Sharing out the kinetic energy in LiH₄⁶⁺ as a bow tie

Nucleus 1 (charge 3) is at (0,0,0); nuclei 2,3 (charge 1) are at height z = 1.2, 0.6 from the z axis, at azimuths 0° and 180°; nuclei 4,5 (charge 1) are at height z = −1.2, 0.6 from the z axis, at azimuths 0° and 180°. They are held fixed. An electron in ℝ³, at distances r₁, …, r₅ from them, has H = −½Δ − 3/r₁ − 1/r₂ − 1/r₃ − 1/r₄ − 1/r₅ in atomic units. How well do fragments of fewer than 5 nuclei bound its ground energy E from below?

Bounds are rounded outwards (lower ones down, upper ones up). Gaps, and the percentages of them closed, come from the printed bounds.

The point group D₂h makes the sites within {2–5} equivalent. The distances are
site | to 1 | to 2 | to 3 | to 4 | to 5
1 | 0 | 1.34 | 1.34 | 1.34 | 1.34
2 | 1.34 | 0 | 1.2 | 2.4 | 2.68

If H is an average of Hamiltonians with charges on fewer sites, E is at least the average of their ground energies, since H's ground state is a trial state for each of these fragments. If each fragment's weight is shared among its images under D₂h, it's enough to match the total charges 3 on {1} and 4 on {2–5}. Single atoms do best with charge 7 each and the weights 3/7 and 4/7, which gives E ≥ −24.5. For more sites, a search with linear programs picks weights, and charges in steps of 0.5. Pairs are certified in spheroidal coordinates, larger fragments by Birman–Schwinger.

With nearest-neighbour pairs:
−½Δ − 3.5/r₁ − 3.5/r₂ (sites 1.34 apart) ≥ −9.11, weight 6/7
−½Δ − 3.5/r₂ − 3.5/r₃ (sites 1.2 apart) ≥ −9.55, weight 1/7
The charges add up: (6/7)(3.5) = 3 on {1}; (6/7)(3.5) + (1/7)(7) = 4 on {2–5}. So E ≥ −(6/7)(9.11) − (1/7)(9.55) ≥ −9.18.

With all pairs:
−½Δ − 3.5/r₁ − 3.5/r₂ (sites 1.34 apart) ≥ −9.11, weight 6/7
−½Δ − 3.5/r₂ − 3.5/r₅ (sites 2.68 apart) ≥ −7.45, weight 1/7
The charges add up: (6/7)(3.5) = 3 on {1}; (6/7)(3.5) + (1/7)(7) = 4 on {2–5}. So E ≥ −(6/7)(9.11) − (1/7)(7.45) ≥ −8.88.

With triples:
−½Δ − 3/r₁ − 2/r₂ − 2/r₅ (sites 1.34, 1.34, 2.68 apart) ≥ −7.52, weight 1
Its images average to H, so E ≥ −7.52.

With quadruples allowed, the search finds nothing better than −7.52.

All 5 nuclei together, with 17 Sturmian shells each, give −7.500 ≤ E ≤ −7.473 in 2.9 s. Gaps are measured from −7.473.
fragments | site sets tried | lower | gap/(−E) | previous gap closed | added time
atoms | 2 | −24.5 | 228% | – | –
nearest-neighbour pairs | 2 | −9.18 | 23% | 90% | 0.2 s
all pairs | 4 | −8.88 | 19% | 18% | 0.2 s
triples | 4 | −7.52 | 0.63% | 97% | 5.0 s
quadruples | 2 | −7.52 | 0.63% | 0% | 10 s
About 21% of the last gap is slack in the fragments' own floors, judging by uncertified energies.

By weight, the chosen pairs are 1.53 apart, against 1.79 over all 10 pairs. Searching again without one pair and its equivalents takes −8.88 to −13.25 for {1,2} and −8.90 for {2,5}. The pair bound lets each fragment choose its own state, with these uncertified moments:
state | ⟨−½Δ⟩ | ⟨1/r⟩ at 1 | ⟨1/r⟩ at 2–5
{1,2}, charges 3.5, 3.5 | 5.37 | 2.07 | 2.07
{2,5}, charges 3.5, 3.5 | 6.06 | – | 1.93
all 5 | 4.5 | 2.99 | 0.751
On average they pay 5.47 of kinetic energy for 14.4 of attraction, where the real state pays 4.5 for 12.0.

The nuclei repel by at least 12.18, so the −9.18 from nearest-neighbour pairs, unlike the atoms' bound, puts this geometry above −4.5, the energy of Li²⁺ and 4 distant bare nuclei.